16 particles with the Riesz repulsion 1/r⁶ in a periodic 2D cell

16 identical classical particles lie in a periodic cell of area 16, which is a square. They and their images interact by v(r) = 1/r⁶. Enclose e₀, the least value of the energy per particle e.

Bounds, including those on the frustration, are rounded outwards (lower ones down, upper ones up). Gaps come from the printed bounds.

The edges are 4, 4, and the wave exp(2πik·x) with indices (n₁ n₂) has k² = q/16, where q = n₁² + n₂². Take Ewald's split v = s + w with s = ∫ exp(−τr²) τ² dτ/Γ(3) over τ > π, and let a hat denote the Fourier transform. Then e = b + ½ Σ s(r) + ½ Σ m ŵ(k). The first sum is over a particle's partners and images, averaged over particles, and the second over k ≠ 0, with m = |Σ exp(2πik·x)|²/256. The constant is b = [ŵ(0) − w(0)]/2 = 1.2919. Both sums are nonnegative, so e₀ ≥ 1.291.

A Bravais lattice fits if its reciprocal basis has integer indices with determinant ±16. The best found are:
basis | q | first three r (partners) | ½ Σ s | ½ Σ m ŵ | e, at most
(4 0) (2 4) | 16, 20 | 1 (2), 1.118 (4), 1.803 (4) | 0.6473 | 0.2103 | 2.150
(4 0) (1 4) | 16, 17 | 1 (2), 1.031 (2), 1.25 (2) | 0.7211 | 0.2253 | 2.239
(4 0) (0 4) | 16, 16 | 1 (4), 1.414 (4), 2 (4) | 0.7971 | 0.2404 | 2.330
(3 2) (2 −4) | 13, 20 | 0.901 (2), 1.118 (2), 1.346 (2) | 1.1313 | 0.2910 | 2.715
None of 304 numerical descents beats the first.

Following Delsarte and Yudin, move a function g(x) = Σ g_k cos(2πk·x)/16 from the first sum to the second. Both stay nonnegative if g lies below s summed over images and g_k ≥ −ŵ(k), and the bound rises by [g₀ − g(0)]/2. Linear programs find g, and Taylor bounds on boxes prove the inequality. Gaps are relative to the 0.858 between b and the upper bound. Unused waves have g_k = 0, so their ½ Σ m ŵ is dropped, which is listed for the best trial on the same scale. The relaxed (dual) optimum can give an unused wave an impossible m ≤ −0.002, and the first with k² < 5.5 is named.
q up to | waves | lower bound | gap | dropped | violated | seconds
5 | 20 | 1.562 | 69% | 25% | m(2 2) = −0.63 | 0.1
10 | 36 | 1.825 | 38% | 25% | m(3 2) = −0.13 | 0.1
17 | 56 | 1.953 | 23% | 11% | m(4 4) = −0.33 | 0.1
34 | 108 | 2.083 | 7.8% | under 0.1% | m(6 0) = −0.15 | 0.1
53 | 176 | 2.100 | 5.8% | under 0.1% | m(8 2) = −0.095 | 0.3
80 | 248 | 2.101 | 5.7% | under 0.1% | m(9 1) = −0.026 | 0.2
So 2.101 ≤ e₀ ≤ 2.150.

Some waves of the best certificate, with m averaged over those related by symmetry (uncertified; 0 means zero within the solvers' tolerance):
indices | number | q | k | ŵ | ŵ + g_k | m, relaxed | m, trial
(1 0) | 4 | 1 | 0.250 | 5.49 | 10.1 | 0 | 0
(1 1) | 4 | 2 | 0.354 | 4.03 | 7.68 | 0 | 0
(2 0) | 4 | 4 | 0.500 | 2.28 | 4.48 | 0 | 0
(2 1) | 8 | 5 | 0.559 | 1.74 | 3.41 | 0 | 0
(2 2) | 4 | 8 | 0.707 | 0.803 | 1.42 | 0 | 0
(3 0) | 4 | 9 | 0.750 | 0.626 | 1.02 | 0 | 0
(3 1) | 8 | 10 | 0.791 | 0.489 | 0.738 | 0 | 0
(3 2) | 8 | 13 | 0.901 | 0.237 | 0.206 | 0 | 0
(4 0) | 4 | 16 | 1.000 | 0.117 | 0 | 0.084 | 0.50
(4 1) | 8 | 17 | 1.031 | 0.0928 | 0 | 0.24 | 0
(3 3) | 4 | 18 | 1.061 | 0.0736 | 0 | 0.28 | 0
(4 2) | 8 | 20 | 1.118 | 0.0466 | 0 | 0.28 | 0.50
(4 3) | 8 | 25 | 1.250 | 0.0151 | 0 | 0.0092 | 0
(5 0) | 4 | 25 | 1.250 | 0.0151 | 0 | 0.089 | 0
(5 1) | 8 | 26 | 1.275 | 0.0121 | 0 | 0.026 | 0
Over all waves, and from unrounded values, the trial's ½ Σ (ŵ + g_k) m is under 1% of the gap, and its pairs' s − g is the rest.

The infinite triangular crystal has e = 2.0706. This cell provably frustrates it, by between 0.030 and 0.080 per particle.